The scattering parameter of the potential tanh²(r) sech²(r) in two dimensions, |m| = 1, bounded by its Born series

In the continuum in two dimensions, H = −∇² + g v(r) (ħ = 1, mass ½), with v(r) = tanh²(r) sech²(r). At zero energy and |m| = 1 the radial function R approaches r − a/r. How tightly do N Born terms confine a at g = −7.2 and g = 100, and what changes with |m| = 2?

Bounds are rounded outwards (lower ones down, upper ones up), as is the limit on the eigenvalues x, but coefficients in formulas go to the nearest. Percentages, except shares of μ, come from the printed numbers.

In the Born series a = m₀g − m₁g² + m₂g³ − …, each order inserts v and the zero-energy Green function min(r, s)/(2 max(r, s)) once more. Piecewise Taylor polynomials enclose these nested integrals in 0.5 s:

m₀ = ∫ r³ v dr/2 ≈ 0.5719593
m₁ ≈ 0.05911555, m₂ ≈ 0.007253916, m₃ ≈ 0.0009148355, m₄ ≈ 0.0001160147, m₅ ≈ 0.00001473011, m₆ ≈ 1.870755×10⁻⁶

These are moments of a positive measure μ on the eigenvalues x of the Birman–Schwinger kernel K = √v (−∇²)⁻¹ √v, and a = ∫ g dμ/(1 + gx). Here Tr K ≈ 0.19886 and Tr K² ≈ 0.017227, which exceeds each x², so 0 < x < 1/7.6. For g > −7.6, Jensen's inequality for dμ shows that 0.571959g/(1 + 0.103356g) is below a for repulsion and above it for attraction. For x dμ it gives a ≤ 0.571959g − 0.0591155g²/(1 + 0.122707g). For (1 − 7.6x)dμ, whose mean is (m₁ − 7.6m₂)/(m₀ − 7.6m₁) ≈ 0.0324890, it gives a ≥ 0.162905g/(1 + 0.0324890g) + 0.409054g/(1 + 5g/38). With m₀m₂ − m₁² ≈ 0.00065430, m₀m₃ − m₁m₂ ≈ 0.000094429 and m₁m₃ − m₂² ≈ 1.4617×10⁻⁶, the two-point Gauss rule sharpens the first formula to (0.571959g + 0.0234308g²)/(1 + 0.144322g + 0.00223402g²). Decimals are shown rounded, while these formulas, the Born sums and the bounds use unrounded ones. The tables use such rules for N moments, fixing nodes at the ends of the range as needed (Radau, Lobatto), and gaps are relative to a as found by direct integration.

At g = −7.2 the sector has no bound state, since 7.2 < 7.6:
N | Born sum | lower | upper | gap
1 | −4.118 | −78.3 | −4.1 | 192%
2 | −7.183 | −62.4 | −16.0 | 120%
3 | −9.890 | −57.5 | −30.4 | 70%
4 | −12.35 | −54.2 | −37.85 | 42%
5 | −14.59 | −45.3 | −38.537 | 18%
6 | −16.65 | −39.39 | −38.5875 | 2.1%
7 | −18.52 | −38.619 | −38.589190 | 0.077%
Direct integration (uncertified) gives −38.589252, so the four-term sum misses by 68% and the Gauss rule by 1.9%.

At g = 100 the series diverges, its radius being below m₀/m₁ ≈ 9.675:
N | Born sum | lower | upper | gap
1 | 57.20 | 4.03 | 57.2 | 633%
2 | −534.0 | 5.04 | 15.45 | 124%
3 | 6720 | 6.72 | 12.66 | 71%
4 | −84760 | 7.71 | 11.12 | 41%
5 | 1075000 | 7.82 | 8.77 | 11%
6 | −1.365×10⁷ | 8.333 | 8.71 | 4.5%
7 | 1.734×10⁸ | 8.341 | 8.418 | 0.92%
Direct integration (uncertified) gives 8.398, so the upper bound has 80% of the slack at N = 4.

With |m| = 2, R approaches r² − a/r²:
m₀ = ∫ r⁵ v dr/4 ≈ 1.734503
m₁ ≈ 0.03849672, m₂ ≈ 0.001483919, m₃ ≈ 0.00006487447
Now Tr K ≈ 0.099429 and Tr K² ≈ 0.0025949, so 0 < x < 1/19.6. For g > −19.6, 1.20722g/(1 + 0.00960431g) + 0.527283g/(1 + 5g/98) ≤ a ≤ 1.73450g − 0.0384967g²/(1 + 0.0385466g). At g = −7.2 that is −15.339 ≤ a ≤ −15.250, around the integrated −15.2976, a gap of 0.58% instead of 70%. The Gauss rule (1.73450g + 0.0495085g²)/(1 + 0.0507380g + 0.000270583g²) gives a ≤ −15.2947. Numerically, the largest x is 1/21.58 instead of 1/7.873, and its share of μ 36% instead of 78%.